Lower bounds from spin-reflection positivity for a 12-site piece of the triangular lattice in the attractive Hubbard model

The sites, with one orbital each, lie on a triangular grid:

 1   2   3
   4   5   6   7
     8   9  10
  11      12

The 21 nearest-neighbour bonds are 1–2–3, 4–5–6–7, 8–9–10, 1–4, 2–4, 2–5, 3–5, 3–6, 4–8, 5–8, 5–9, 6–9, 6–10, 7–10, 8–11, 9–12 and 10–12. The Hamiltonian is H = −t Σ hᵢⱼ + U Σ nᵢ↑nᵢ↓, where hᵢⱼ = Σσ (c†ᵢσ cⱼσ + h.c.) hops along a bond. Here t = −1 and U = −3, so energies are in units of |t|.

E(N) is the lowest energy of this finite lattice model with N electrons. We certify E(14) and its even neighbours.

Bounds are rounded outwards (lower ones down, upper ones up), unless marked ≈. Differences and percentages come from the printed numbers.

Every multiplet of 14 electrons has a state with seven of each spin. Its amplitudes form a 792×792 matrix W, indexed by the up and down occupations a and b. H acts as L(W) = TW + WT + D∘W, where T is the one-body operator for seven spinless fermions, ∘ multiplies entries and D(a, b) = −3a·b. So D is minus a Gram matrix.

Replacing a Hermitian W by |W| can't raise that term and changes no other, so some lowest state has W₀ ⪰ 0 (Lieb). If W ≻ 0 and L(W) ⪰ eW, then E(14) tr(W₀W) = tr(W₀L(W)) ≥ e tr(W₀W). This matrix form of Barta's bound needs only 792×792 factorizations for 627,264 amplitudes. The one-electron levels are −2.266, −2, −1.532, −1.414, −1.293, −0.764, −0.137, 0.453, 0.900, 1.414, 2.548 and 4.091. W = 1 has L(W) = 2T − 21, so the lowest seven give e ≈ 2×(−9.406) − 21 = −39.812. The best determinant found gives −31.59917 and a converged Lanczos vector −32.78103. Errors below are measured from the latter, as shares of the correlation energy between the two, 1.18186.

The matrix exp(−βT) is a number-projected BCS state, and multiplying its entries by exp(−gD), a Gutzwiller factor, keeps it positive. With tr W² = 1 and δ = 10⁻⁷ added to the diagonal, the largest e and the Rayleigh quotient bracket E(14) (a dash is below −100):

β | g = 0 | g = 0.05 | g = 0.1 | g = 0.2 | g = 0.3
0.3 | [−34.8, −29.9] | [−35.2, −29.3] | [−35.6, −28.6] | [−36.4, −27.2] | [−37.1, −25.8]
0.5 | [−53, −31.5] | [−33.9, −31.3] | [−34.3, −30.9] | [−35.2, −29.6] | [−35.9, −28.0]
0.7 | [–, −31.93] | [−39.4, −32.05] | [−33.56, −31.91] | [−34.4, −30.9] | [−35.2, −29.4]
1.5 | [–, −31.6] | [−71, −32.25] | [−42.5, −32.57] | [−35.8, −32.39] | [−35.2, −31.3]
3 | [–, −31.3] | [−86, −31.99] | [−68, −32.40] | [−62, −32.45] | [−59, −31.6]
10 | [–, −31.1] | [–, −31.87] | [–, −32.30] | [–, −32.38] | [–, −31.5]

The best lower bound here, at β = 0.7 and g = 0.1, errs by 66%, and the best upper bound, at β = 1.5 and g = 0.1, by 18%. The latter state's own lower bound is worse than that of W = 1. Lanczos vectors grown from W = 1 needn't be positive, so δ is tuned for their lower bounds.

steps | least eigenvalue of W | δ | E(14) ≥ | error | E(14) ≤ | error
4 | −0.03 | 0.1 | −35.97 | 270% | −30.684 | 177%
8 | −0.009 | 0.1 | −34.23 | 123% | −32.494 | 24%
12 | −0.005 | 0.1 | −35.56 | 235% | −32.732 | 4.1%
16 | −0.001 | 0.01 | −35.31 | 214% | −32.768 | 1.1%
24 | −2×10⁻⁴ | 0.001 | −33.27 | 41% | −32.78044 | 0.050%
32 | −4×10⁻⁶ | 10⁻⁴ | −32.865 | 7.1% | −32.78102 | 0.00085%

After 102 Lanczos steps, W's eigenvalues begin 0.845, 0.260, 0.205, 0.186 and 0.163. With δ = 10⁻⁹ it proves −32.78104 ≤ E(14) ≤ −32.78103, in 5.1 s. Other sectors go the same way.

N | size of W | free electrons | E(N) ≥ | E(N) ≤ | E(N) − E(N − 2)
8 | 495 | −14.424 | −20.9076 | −20.9075 | –
10 | 792 | −17.010 | −25.5465 | −25.5464 | [−4.6390, −4.6388]
12 | 924 | −18.538 | −29.5811 | −29.5810 | [−4.0347, −4.0345]
14 | 792 | −18.812 | −32.7811 | −32.7810 | [−3.2001, −3.1999]
16 | 495 | −17.906 | −35.4118 | −35.4117 | [−2.6308, −2.6306]
18 | 220 | −16.106 | −37.5107 | −37.5106 | [−2.0990, −2.0988]

So at N = 14 the next pair costs 0.5691 to 0.5695 more than the last, against 1.180 for free electrons.